The Jordan–Wigner solution of an XY model with three-spin terms on an open chain of four sites

Each site has a spin ½ with Pauli matrices X, Y, Z, and a string is a product of these. Enclose the lowest eigenvalue E₀ of
  (a) H = −X₁X₂ − X₂X₃ − X₃X₄ + 2Y₁Y₂ + 2Y₂Y₃ + 2Y₃Y₄ − 2X₁Z₂X₃ − 2X₂Z₃X₄
  (b) H = −3X₁X₂ − 2X₂X₃ − 3X₃X₄ − Y₁Y₂ − Y₂Y₃ − Y₃Y₄ − X₁Z₂X₃ − X₂Z₃X₄
  (c) H = −2X₁X₂ + 2X₂X₃ − 2X₃X₄ + Y₁Y₂ + Y₂Y₃ + Y₃Y₄ − X₁Z₂X₃ − X₂Z₃X₄
  (d) H = −X₁X₂ + 2X₂X₃ + 2X₃X₄ − 3Y₁Y₂ − 3Y₂Y₃ − Y₃Y₄ − 2X₁Z₂X₃ − 3X₂Z₃X₄

Bounds, including intermediate ones, are rounded outwards (lower ones down, upper ones up). Percentages come from the rounded numbers as printed.

(a) Let aⱼ = Z₁⋯Zⱼ₋₁Xⱼ and bⱼ = Z₁⋯Zⱼ₋₁Yⱼ, which all anticommute and square to 1. Then X₁X₂ = ia₂b₁, X₂X₃ = ia₃b₂, X₃X₄ = ia₄b₃, Y₁Y₂ = ia₁b₂, Y₂Y₃ = ia₂b₃, Y₃Y₄ = ia₃b₄, X₁Z₂X₃ = ia₃b₁, X₂Z₃X₄ = ia₄b₂. So H = Σ Mⱼₖ iaⱼbₖ. Rotating the a's and the b's separately makes M diagonal, so the levels are Σ ±ε over its singular values ε.

Here M = [[0, 2, 0, 0], [−1, 0, 2, 0], [−2, −1, 0, 2], [0, −2, −1, 0]] and MMᵀ = [[4, 0, −2, −4], [0, 5, 2, −2], [−2, 2, 9, 2], [−4, −2, 2, 5]], with characteristic polynomial x⁴ − 23x³ + 159x² − 313x + 16. Its roots x = ε² give
  0.22 < ε < 0.23, where it goes from about 1.2 to −0.12
  1.8 < ε < 1.81, where it goes from about −1.1 to 3.6
  2.83 < ε < 2.84, where it goes from about 6.8 to −1.0
  3.41 < ε < 3.42, where it goes from about −4.4 to 20
The lowest level is at least −0.23 − 1.81 − 2.84 − 3.42 = −8.3 and at most −8.260.

So −8.300 ≤ E₀ ≤ −8.260, and the gap 2ε to the next level is at least 0.44. The term-by-term bound, −13, is 57% deeper than this lower bound.

(b) Here M = [[0, −1, 0, 0], [−3, 0, −1, 0], [−1, −2, 0, −1], [0, −1, −3, 0]] and MMᵀ = [[1, 0, 2, 1], [0, 10, 3, 3], [2, 3, 6, 2], [1, 3, 2, 10]], with characteristic polynomial x⁴ − 27x³ + 219x² − 562x + 81. Its roots x = ε² give
  0.39 < ε < 0.4, where it goes from about 0.49 to −3.4
  2.24 < ε < 2.25, where it goes from about −2.2 to 2.3
  2.67 < ε < 2.68, where it goes from about 5.1 to −0.75
  3.82 < ε < 3.83, where it goes from about −40 to 39
The lowest level is at least −0.4 − 2.25 − 2.68 − 3.83 = −9.16 and at most −9.120.

So −9.160 ≤ E₀ ≤ −9.120, and the gap 2ε to the next level is at least 0.78. The term-by-term bound, −13, is 42% deeper than this lower bound.

(c) Here M = [[0, 1, 0, 0], [−2, 0, 1, 0], [−1, 2, 0, 1], [0, −1, −2, 0]] and MMᵀ = [[1, 0, 2, −1], [0, 5, 2, −2], [2, 2, 6, −2], [−1, −2, −2, 5]], with characteristic polynomial x⁴ − 17x³ + 84x² − 132x + 16 = (x − 4)(x³ − 13x² + 32x − 4). Its roots x = ε² give
  ε² = 4, so ε = 2
  0.36 < ε < 0.37, where x³ − 13x² + 32x − 4 goes from about −0.069 to 0.14
  1.76 < ε < 1.77, where it goes from about 0.11 to −0.59
  3.12 < ε < 3.13, where it goes from about −1.9 to 2.1
The lowest level is at least −0.37 − 1.77 − 2 − 3.13 = −7.27 and at most −7.240.

So −7.270 ≤ E₀ ≤ −7.240, and the gap 2ε to the next level is at least 0.72. The term-by-term bound, −11, is 51% deeper than this lower bound.

(d) Here M = [[0, −3, 0, 0], [−1, 0, −3, 0], [−2, 2, 0, −1], [0, −3, 2, 0]] and MMᵀ = [[9, 0, −6, 9], [0, 10, 2, −6], [−6, 2, 9, −6], [9, −6, −6, 13]], with characteristic polynomial x⁴ − 41x³ + 432x² − 1208x + 36. Its roots x = ε² give
  0.17 < ε < 0.18, where it goes from about 1.4 to −2.7
  2.11 < ε < 2.12, where it goes from about −4.6 to 19
  3.18 < ε < 3.19, where it goes from about 56 to −3.0
  5.13 < ε < 5.14, where it goes from about −183 to 781
The lowest level is at least −0.18 − 2.12 − 3.19 − 5.14 = −10.63 and at most −10.590.

So −10.630 ≤ E₀ ≤ −10.590, and the gap 2ε to the next level is at least 0.34. The term-by-term bound, −17, is 60% deeper than this lower bound.